Sums of squares for the Kitaev–Heisenberg chain

Each cell n ∈ ℤ has two spins ½, with Pauli matrices (Xₙ, Yₙ, Zₙ) and (X′ₙ, Y′ₙ, Z′ₙ), and

H = Σₙ [YₙY′ₙ + ZₙZ′ₙ + X′ₙXₙ₊₁ + Z′ₙZₙ₊₁].

Bound the ground-state energy per cell, e, by writing H as a constant plus squares.

Bounds are rounded outwards (lower ones down, upper ones up), but values after ≈ are rounded to the nearest. Gaps come from the printed numbers, unless stated otherwise.

Term by term, e ≥ −4. Anticommuting terms do better: (Z₁Z′₁ + X′₁X₂)² = 2 and (Y₁Y′₁ + Z′₁Z₂)² = 2, so e ≥ −√2 − √2 ≥ −2.829.

A square A†A has a nonnegative mean, and a Pauli string's lies in [−1, 1]. Write ≃ for equality once summed over translates.
A = 4 + 3Z₁Z′₁ + 2X′₁X₂ − Y₁Y₂ has A†A = 30 + 24Z₁Z′₁ + 16X′₁X₂ − 8Y₁Y₂.
B = 9 + 6Y₁Y′₁ + 2X′₁X₂ + 6Z′₁Z₂ + 2Y₁Y₂ has B†B = 161 + 108Y₁Y′₁ + 36X′₁X₂ + 108Z′₁Z₂ + 36Y₁Y₂.
The summand of H is then ≃ (1/24) A†A + (1/108) B†B − 74/27, so e ≥ −74/27 ≈ −2.7407.

Matrix-product states of bond dimension χ give e ≤ −2.447 (χ = 2), −2.469 (χ = 4) and −2.470 (χ = 8 to 32). From its unrounded means, the best has ⟨A†A⟩ = 3.02 and ⟨B†B⟩ = 15.63. With their weights these contribute 0.126 + 0.145 = 0.271, which up to rounding is its excess over −74/27. The best product state found has −2.000, which puts the correlation energy at about 0.470. Gaps to −2.470 below are fractions of that.

A semidefinite program finds the best squares built from all strings, of limited length, in a window of sites (ordered 1, 1′, 2, …), with leftover terms of H bounded by their size:

most factors | most sites spanned | window | strings | e ≥ | gap | time
1 | 1 | 4 | 13 | −4 | 326% | 0.02 s
1 | 1 | 12 | 37 | −4 | 326% | 0.02 s
2 | 2 | 4 | 40 | −2.733 | 56% | 0.02 s
2 | 2 | 10 | 112 | −2.568 | 21% | 0.07 s
2 | 3 | 6 | 100 | −2.586 | 25% | 0.05 s
3 | 3 | 4 | 112 | −2.733 | 56% | 0.03 s
3 | 3 | 6 | 208 | −2.571 | 21% | 0.1 s
2 | 3 | 10 | 184 | −2.543 | 16% | 0.3 s
3 | 3 | 8 | 304 | −2.522 | 11% | 1 s
3 | 4 | 6 | 397 | −2.571 | 21% | 0.5 s
4 | 4 | 6 | 640 | −2.571 | 21% | 2 s

So −2.522 ≤ e ≤ −2.470. The lower bound comes from the row (3, 3, 8), by a separate certificate that is not printed. The row (2, 2, 10) falls from −2.568 to −2.589 when the squares may not use X′ₙ anywhere, −2.589 without Xₙ, −2.589 without Yₙ, −2.589 without Y′ₙ, −2.580 without Z′ₙXₙ₊₁ and −2.580 without X′ₙZₙ₊₁. Dropping Z′ₙ or Zₙ alone widens its unrounded gap by under 2%. Other strings, which it uses no more than these, were not tested.

uncertified mean | best row's optimum | trial state
YₙY′ₙ | −0.487 | −0.441
ZₙZ′ₙ | −0.773 | −0.794
X′ₙXₙ₊₁ | −0.487 | −0.441
Z′ₙZₙ₊₁ | −0.773 | −0.794
YₙYₙ₊₁ | 0.134 | 0.108